A spin-3 Bose gas with collision energies 0, 8, 1, 2: bounds for all particle numbers

N bosons of spin f = 3 share one spatial mode, so each has 7 states. With n_F the number of pairs of total spin F = 0, 2, 4, 6,
H = 8 n₂ + n₄ + 2 n₆.
Bound the ground-state energy E_N for every N, and the energy per pair e = lim 2E_N/N².

Bounds are rounded outwards (lower ones down, upper ones up).

The energy per pair is linear in the fractions x_F of pairs with each F, and any condensate bounds it from above. In one Zeeman state the x_F are squared Clebsch–Gordan coefficients, and the energies are about 2 for |3⟩, 1.545 for |2⟩, 3.455 for |1⟩ and 2.623 for |0⟩. The lowest has x = (0, 0, 5/11, 6/11). Among all superpositions of two Zeeman states, the following have the two lowest interior minima. The state √p |2⟩ + √(1 − p) |−2⟩ has (17/11) p² + (17/11) (1 − p)² + (122/77) p(1 − p), which is 90/77 ≤ 1.169 at p = 1/2. The state √p |3⟩ + √(1 − p) |0⟩ has 2 p² + (202/77) (1 − p)² + (26/11) p(1 − p), which is 1087/638 ≤ 1.704 at p = 37/58. A search over all 7 amplitudes finds nothing below the best of these, so e ≤ 1.169, with x ≈ (0.143, 0, 0.545, 0.312).

For k = 1, …, 6, the rank-k multipole's square, N + 2 Σ R_k(F) n_F with the 6j symbol R_k(F) = 7{3 3 F; 3 3 k}, isn't negative. So G_k = Σ R_k(F) x_F ≥ −1/(N − 1), which tends to 0. Minimizing over the x_F under such conditions bounds e from below. Start from e ≥ 0 at x₀ = 1, and each time impose the violated one that gains most.
1. G₁ = (−12 x₀ − 9 x₂ − 2 x₄ + 9 x₆)/12 is −1 there. Imposing G₁ ≥ 0 gives e ≥ 1.142, at x₀ = 3/7 and x₆ = 4/7. In its place, G₃ (which was −1.0) would give 0.857 and G₅ (which was −1.0) would give 0.795.
2. G₃ = (−6 x₀ + x₂ + x₄ + x₆)/6 is −1/3 there. Imposing G₃ ≥ 0 gives e ≥ 1.168, at x₀ = 1/7, x₄ = 6/11 and x₆ = 24/77. In its place, G₅ (which was −0.42) would give 1.168.
All 6 now hold. As Σ x_F = 1,
8 x₂ + x₄ + 2 x₆ = 90/77 + (12/11) G₁ + (6/77) G₃ + (84/11) x₂,
so for every N, (90/77) N(N − 1) − (90/77) N ≤ 2E_N ≤ (90/77) N(N − 1).

The two sides meet: e = 90/77, against a mean of 75/28 over all pair states. So the condensate √(1/2) |2⟩ + √(1/2) |−2⟩ is a global minimum, and any other also has G₁ = G₃ = x₂ = 0. Unrounded, the best condensate has G₁ = 0, G₂ = 0, G₃ = 0, G₄ ≈ 0.42, G₅ = 0, G₆ ≈ 0.17.

At finite N, the bounds on E_N are:
N | ≥ (same certificate) | ≥ (linear program at this N) | ≤ (diagonalization) | ≤ (condensate)
8 | 28.0 | 28.0 | 28.2 | 32.8
9 | 36.8 | 36.8 | 37.6 | 42.1
12 | 70.1 | 70.1 | 70.4 | 77.2
16 | 130.9 | 130.9 | 131.3 | 140.3
24 | 308.5 | 308.5 | 309.1 | 322.6